The dipole moment μ_z of quartet VS from density matrices under an energy cap

VS has a bond of 2.05 Å, with z pointing from V to S. Ĥ is the Coulomb Hamiltonian of 9 electrons (30 more are frozen) in 9 orbitals: 10σ² 4π⁴ 11σ¹ 1δ² of Hartree–Fock (ROHF) in def2-TZVP, and the 3 virtual combinations closest to the MINAO space. Its rounded integrals define a finite-basis problem, not the continuum one. Energies are in mEh, with totals counted from E(ROHF) = −1340.405 Eh. The spin-averaged Fock levels are 10σ −336 (81% on S), 4π −301 (89% on S), 11σ −112 (98% on V), 1δ −81 (100% on V), 12σ 79 (75% on V) and 5π 207 (89% on V). Percentages are uncertified weights of orbitals on atoms and, below, of vectors in excitations i → a of the ROHF determinant (only the largest are listed).

ψ is the lowest of 1472 ⁴A₂ states (in C₂v), and A is the dipole moment μ_z, Σqz over all charges q, about the centre of nuclear charge (in D). Operators are projected on these states. Enclose ⟨A⟩ in ψ by semidefinite programs over the 498 elements of the spin-averaged one- and two-electron density matrices, given the electron number N, the spin S and an upper bound U on the energy. Only the mean of S² is imposed, which is weaker than working in the state of largest S_z. Bounds are rounded outwards. Widths are taken from the printed bounds; other table entries, intermediate steps and diagnostics use unrounded values.

The one-electron matrix of A has the rounded eigenvalues −6.5, −5.13 (×2), 3.94, 3.96 (×2), 4.06 (×2), 5.48, and the frozen electrons add 4.74. Filling the unrounded ones from either end with 6 up spins and 3 down spins gives A₋ = −17 ≤ A ≤ A₊ = 43.8. Shell by shell, ROHF gives 4.735 (frozen electrons) − 2×4.418 (10σ) − 4×4.346 (4π) + 3.859 (11σ) + 2×4.061 (1δ) ≈ −9.5. Every state has ⟨O†O⟩ ≥ 0 for O ~ aa (D), a†a† (Q) and a†a (G), and ⟨O†O + OO†⟩ ≥ 0 for aaa (T1) and a†aa (T2). For O ~ a†a that keep its spin and spatial symmetry, the eigenstate ψ also obeys 8 Brillouin equations ⟨[Ĥ, O]⟩ = 0 (B) and, being the lowest, stability, ⟨[O†, [Ĥ, O]]⟩ ≥ 0 (St). So ⟨A⟩ lies between the extremes of A over all density matrices that pass these tests and have ⟨Ĥ⟩ ≤ U; no gap is needed. With U = −53.54, from full CI, verified dual solutions give these intervals, whose widths are in units of 2.75, the distance from ROHF's −9.51 to the uncertified true −6.76:
conditions | largest block | seconds | energy ≥ | ⟨A⟩ | width
D and occupations ≤ 2 | 17 | 0.31 | −4015 | [−17.0, 27.5] | 16
DQ | 17 | 0.36 | −1597 | [−14.1, 20.8] | 13
DQG | 25 | 1.0 | −81 | [−10.2, −1.7] | 3.1
DQG + B | 25 | 0.94 | −81 | [−8.5, −3.1] | 2.0
DQG + T1 + T2 | 196 | 49 | −62.6 | [−8.9, −3.8] | 1.9
DQG + T1 + T2 + B | 196 | 43 | −62.6 | [−7.9, −4.7] | 1.2

B removes 36% of the DQG width. It cannot raise the energy bound, since the relaxed set is closed under orbital rotations. T1 and T2 take the distance from that bound to U from 27.46 to 9.06, for which a square-root law predicts a width of 8.5×√(9.06/27.46) ≈ 4.9; it is 5.1. Keeping occupations between 0 and 2, DQG + B gives [−9.8, −1.7] without D, [−9.1, −2.3] without Q and [−11.1, 20.5] without G.

On states of this N and S, with the squares O†O sorted by O's spin, the DQG certificates read, with rounded multipliers, A + 10.2 ⪰ 0.0756(U − Ĥ) + squares, whose mean in ψ includes 66% from singlet G, 12% from triplet G and 10% from triplet Q; and −1.7 − A ⪰ 0.0746(U − Ĥ) + squares, whose mean in ψ includes 82% from singlet G, 8.1% from singlet Q and 4.2% from triplet G. DQG's extreme one-electron density matrices (uncertified) differ most in:
element | of A | at the minimum | in ψ | at the maximum
10σ–12σ | 4.44 | −0.260 | −0.050 | 0.130
12σ | 3.49 | 0.102 | 0.160 | 0.453
11σ–12σ | 0.32 | 0.082 | 0.250 | 0.366
4π–5π | 2.55 | 0.032 | 0.122 | 0.225
The minimum has |⟨[Ĥ, O]⟩| = 160 for the rotation of 10σ into 12σ, and a violated doublet T2 condition, led by a†(1δ) a(1δ) a(5π). The maximum has |⟨[Ĥ, O]⟩| = 200 for the rotation of 10σ into 12σ, and a violated doublet T2 condition, led by a†(1δ) a(1δ) a(5π).

Looser caps give these intervals, beside the extremes over genuine states under the same cap:
cap U | all ⁴A₂ states (uncertified) | DQG | DQG + B | DQG + B + St
none | – | [−17.0, 43.8] | [−13.2, 43.6] | [−10.7, 26.3]
0 (ROHF) | [−12.6, −0.8] | [−13.1, 1.2] | [−10.2, −0.8] | [−10.1, −0.8]
−45.3 (CISD) | [−9.1, −4.4] | [−10.8, −1.2] | [−8.9, −2.7] | [−8.9, −2.7]
−53.54 (full CI) | [−6.81, −6.70] | [−10.2, −1.7] | [−8.5, −3.1] | [−8.5, −3.1]

Under the ROHF cap, DQG + B gives a narrower interval than perfect knowledge of which density matrices belong to states would. With no cap, B and St leave 61% of DQG's interval, and B alone 93%. The ROHF value, −9.51, is first excluded by DQG + B, and DQG + T1 + T2 + B proves that correlation in this space raises ⟨A⟩ by 1.6 to 4.9 D. ⟨A⟩ is negative, as DQG is the first to prove, so that the S end is the negative one.